Sharing out the kinetic energy in He₂H⁴⁺ as a bent triatomic

Nuclei 1–3, of charges 2, 2, 1, are fixed in the xy plane with R₁₂ = 0.8, R₂₃ = 1.2 and an angle of 120° at 2, which the x axis bisects. An electron in ℝ³, at distances r₁, r₂, r₃ from them, has H = −½Δ − 2/r₁ − 2/r₂ − 1/r₃ in atomic units. How well do fragments of fewer than 3 nuclei bound its ground energy E from below?

Bounds are rounded outwards (lower ones down, upper ones up). Gaps, and the percentages of them closed, come from the printed bounds.

The point group is Cs, and no two sites are equivalent. The distances are
site | to 1 | to 2 | to 3
1 | 0 | 0.8 | 1.74
2 | 0.8 | 0 | 1.2
3 | 1.74 | 1.2 | 0

If H is an average of Hamiltonians with charges on fewer sites, E is at least the average of their ground energies, since H's ground state is a trial state for each of these fragments. Single atoms do best with charge 5 each and the weights 2/5, 2/5 and 1/5, which gives E ≥ −12.5. For more sites, a search with linear programs picks weights, and charges in steps of 0.5. Pairs are certified in spheroidal coordinates.

With nearest-neighbour pairs:
−½Δ − 3/r₁ − 1.5/r₂ (sites 0.8 apart) ≥ −6.463, weight 2/3
−½Δ − 3/r₂ − 3/r₃ (sites 1.2 apart) ≥ −7.520, weight 1/3
The charges add up: (2/3)(3) = 2 on {1}; (2/3)(1.5) + (1/3)(3) = 2 on {2}; (1/3)(3) = 1 on {3}. So E ≥ −(2/3)(6.463) − (1/3)(7.520) ≥ −6.816.

With all pairs:
−½Δ − 2/r₁ − 2.5/r₂ (sites 0.8 apart) ≥ −5.925, weight 18/31
−½Δ − 2.5/r₁ − 2.5/r₂ ≥ −6.892, weight 2/31
−½Δ − 3/r₁ − 3/r₃ (sites 1.74 apart) ≥ −6.409, weight 7/31
−½Δ − 3/r₂ − 2.5/r₃ (sites 1.2 apart) ≥ −6.783, weight 4/31
The charges add up: (18/31)(2) + (2/31)(2.5) + (7/31)(3) = 2 on {1}; (18/31)(2.5) + (2/31)(2.5) + (4/31)(3) = 2 on {2}; (7/31)(3) + (4/31)(2.5) = 1 on {3}. So E ≥ −(18/31)(5.925) − (2/31)(6.892) − (7/31)(6.409) − (4/31)(6.783) ≥ −6.208.

All 3 nuclei together, with 12 Sturmian shells each, give −5.584 ≤ E ≤ −5.573 in 2.0 s. Gaps are measured from −5.573.
fragments | site sets tried | lower | gap/(−E) | previous gap closed | added time
atoms | 3 | −12.5 | 124% | – | –
nearest-neighbour pairs | 2 | −6.816 | 22% | 82% | 0.3 s
all pairs | 3 | −6.208 | 11% | 49% | 0.2 s

By weight, the chosen pairs are 1.06 apart, against 1.25 over all 3 pairs. Searching again without one pair takes −6.208 to −8.576 for {1,2}, −6.816 for {1,3} and −6.445 for {2,3}. The pair bound lets each fragment choose its own state, with these uncertified moments:
state | ⟨−½Δ⟩ | ⟨1/r⟩ at 1 | ⟨1/r⟩ at 2 | ⟨1/r⟩ at 3
{1,2}, charges 2, 2.5 | 3.45 | 1.76 | 2.34 | –
{1,2}, charges 2.5, 2.5 | 3.76 | 2.13 | 2.13 | –
{1,3}, charges 3, 3 | 4.00 | 1.74 | – | 1.74
{2,3}, charges 3, 2.5 | 4.05 | – | 2.63 | 1.17
all 3 | 2.8 | 1.83 | 2.00 | 0.739
On average they pay 3.67 of kinetic energy for 9.88 of attraction, where the real state pays 2.8 for 8.4.

The nuclei repel by at least 7.813, so the −6.816 from nearest-neighbour pairs, unlike the atoms' bound, puts this geometry above −2, the energy of He⁺ and 2 distant bare nuclei.